The mixture A₁₀B₄ in a three-dimensional trap, with Gaussian forces

Ten bosons A of mass 4 and four bosons B of mass 3 move in ℝ³, each with p²/2m + ½mx² (ħ = ω = 1). A pair at distance r has V = −0.2 exp(−r²) for AA, V = −0.6 exp(−r²) for AB and V = 0.4 exp(−r²) for BB. E is the ground-state energy.

Bounds, including those on the pairs' levels, are rounded outwards (lower ones down, upper ones up). The gap and percentages come from the printed numbers.

The total mass is 40 + 12 = 52. Post's identity makes H − 3/2 a sum of pair terms ½wp² + ½kr² + V, with k = mm′/52 and w = (m + m′)²/(52mm′). Bazley's projection certifies their levels.
pair | number | k | w | √(wk) | first order | level ≥
AA | 45 | 4/13 | 1/13 | 0.15385 | 0.2308 − 0.1089 | 0.1155
AB | 40 | 3/13 | 49/624 | 0.1346 | 0.2019 − 0.3012 | −0.1577
BB | 6 | 9/52 | 1/13 | 0.1154 | 0.1731 + 0.1859 | 0.3170
So E ≥ 1.5 + 45 × 0.1155 − 40 × 0.1577 + 6 × 0.3170 = 2.2915.

The internal kinetic energy of A₁₀ and B₄ can be reshared, since any normalized mix of pᵢ − P/N, pⱼ − P′/N′ and two species' relative momentum is conjugate to r, with P and P′ their total momenta. A share s from N bosons of total mass M gives like pairs w = 4s/M, and n unlike pairs √w = Σ√(s(N − 1)²/Mn) + √((M + M′)²/52MM′n). A gives 0.618 (was 10/13) to AA and 0.382 (was 3/13) to AB; B gives 0.974 (was 10/13) to AB and 0.026 (was 3/13) to BB (0.40 s to optimize).
pair | w, rounded down | √(wk) | first order | level ≥
AA | 0.618 × 1/10 ≥ 0.061800 | 0.137896 | 0.2068 − 0.1148 | 0.0854
AB | [√(0.382 × 81/1600) + √(0.974 × 3/160) + √(13/4800)]² ≥ 0.10643 | 0.1567 | 0.2351 − 0.2758 | −0.0960
BB | 0.026 × 1/3 ≥ 0.0086666 | 0.03873 | 0.0581 + 0.2955 | 0.2518
Now E ≥ 1.5 + 45 × 0.0854 − 40 × 0.0960 + 6 × 0.2518 = 3.0138.

From above take exp(−½Σar²), with a = 0.4 for AA, 0.42 for AB and 0.099 for BB. A pair has ⟨r²⟩ = (3/2)R and ⟨exp(−r²)⟩ = (1 + R)^(−3/2), where R is its resistance in a network of conductances a. Modes within A have stiffness 10 × 0.4 + 4 × 0.42 = 5.68 and within B have stiffness 10 × 0.42 + 4 × 0.099 = 4.596. Energies are rounded up.
pair | R | (3/4)a(1/m + 1/m′) | (3/4)kR | ⟨V⟩ | all such pairs
AA | 2/5.68 ≈ 0.3521 | 0.15000 | 0.08126 | −0.12720 | 4.68270
AB | (9/10)/5.68 + (3/4)/4.596 + 1/16.80 ≈ 0.38116 | 0.18375 | 0.06597 | −0.36964 | −4.79680
BB | 2/4.596 ≈ 0.43516 | 0.04950 | 0.05649 | 0.23266 | 2.03190
With the centre of mass, E ≤ 3.4178.

So 3.0138 ≤ E ≤ 3.4178. The gap 0.4040 is 1.8% of the trial state's Σ|⟨V⟩| = 21.9, and resharing closed 64% of Post's. Gaussians of the unrounded widths overshoot the reshared levels by totals of 0.0132 for AA, 0.0700 for AB and 0.3137 for BB, leaving 0.0071 for the trial state's extra kinetic energy and rounding. Attraction wins, as E is below the free 21. Without the trap this state has internal energy −4.716 or less, so some of the atoms bind by themselves.

Changing only AB gives:
V for AB | A's share to AB | Post | reshared | upper
0.6 exp(−r²) | 0.06 | 25.471 | 25.941 | 27.020
−0.3 exp(−r²) | 0.279 | 9.987 | 10.254 | 10.531
−1.2 exp(−r²) | 0.535 | −14.849 | −12.766 | −12.198